Charge transfer with three strictly correlated electrons on 5 sites of a triangular lattice

A finite lattice model has three electrons, at most one per site. Along two unit vectors at 60°, the sites are A (1,0), B (0,1), C (3,0), D (4,0), E (3,1):

   A   C D
  B     E

The softened Coulomb pair energy 200/√(r² + 2) is rounded to w = 115, 82, 67, 60, 52 at squared distances r² = 1, 4, 7, 9, 13. For 0 ≤ x ≤ 0.75 the mean occupations are ρ = A 1 − x, B 0.95, C 0.45, D 0.25 + x, E 0.35. A plan is a mixture of configurations (lists of occupied sites) with these means, and V(x) is the least mean repulsion of any plan.

The pair energies are
    B  C   D   E
A 115 82  60  67
B     67  52  60
C        115 115
D            115

Lower bounds. For a potential u on the sites, let c be the least of repulsion minus summed u over the 10 configurations. Averaging over a plan gives V(x) ≥ c + Σ u_i ρ_i(x), a line of slope u_D − u_A. Each u below is optimal at the stated x, and a configuration that attains c is in brackets.
1. At x = 0, u = (37, 15, 37, 0, 15) has c = 264 − 89 = 175 (ABC) and Σuρ = 73.15 − 37x, so V ≥ 248.15 − 37x.
2. At x = 0.75, u = (15, 0, 22, 7, 15) has c = 227 − 22 = 205 (ABD) and Σuρ = 31.9 − 8x, so V ≥ 236.9 − 8x.
3. Lines 1 and 2 cross at x ≈ 0.39, where u = (30, 8, 37, 0, 8) has c = 264 − 75 = 189 (ABC) and Σuρ = 57.05 − 30x, so V ≥ 246.05 − 30x.
4. Lines 2 and 3 cross at x ≈ 0.42, where u = (22, 0, 29, 7, 15) has c = 227 − 29 = 198 (ABD) and Σuρ = 42.05 − 15x, so V ≥ 240.05 − 15x.

Upper bounds. At both ends, and wherever the highest line changes, a plan attains it:
x = 0: 0.4 ABC + 0.3 ABE + 0.25 ABD + 0.05 ACE costs 0.4·264 + 0.3·242 + 0.25·227 + 0.05·264 = 248.15.
Lines 1 and 3, x = 2.1/7 = 0.3: 0.55 ABD + 0.3 BCE + 0.1 ABC + 0.05 ACE costs 0.55·227 + 0.3·242 + 0.1·264 + 0.05·264 = 237.05.
Lines 3 and 4, x = 6/15 = 0.4: 0.55 ABD + 0.3 BCE + 0.1 BCD + 0.05 ACE costs 0.55·227 + 0.3·242 + 0.1·234 + 0.05·264 = 234.05.
Lines 4 and 2, x = 3.15/7 = 0.45: 0.5 ABD + 0.3 BCE + 0.15 BCD + 0.05 ADE costs 0.5·227 + 0.3·242 + 0.15·234 + 0.05·242 = 233.3.
x = 0.75: 0.45 BCD + 0.3 BDE + 0.2 ABD + 0.05 ADE costs 0.45·234 + 0.3·227 + 0.2·227 + 0.05·242 = 230.9.
Mixing neighbouring plans attains it in between, so V is exact throughout. Its greatest sag below its end-to-end chord is 4.9, and relative to that the largest gap was 13% with 2 lines and 4.9% with 3.

At a kink two potentials are optimal, so their difference stops a combination of counts n from fluctuating:
x | slope | in every optimal plan
0.3 | −37 → −30 | n(CD) = 1
0.4 | −30 → −15 | n(DE) = 1
0.45 | −15 → −8 | n(AC) = 1
For any bias b between −30 and −15, V(x) − bx is least at x = 0.4.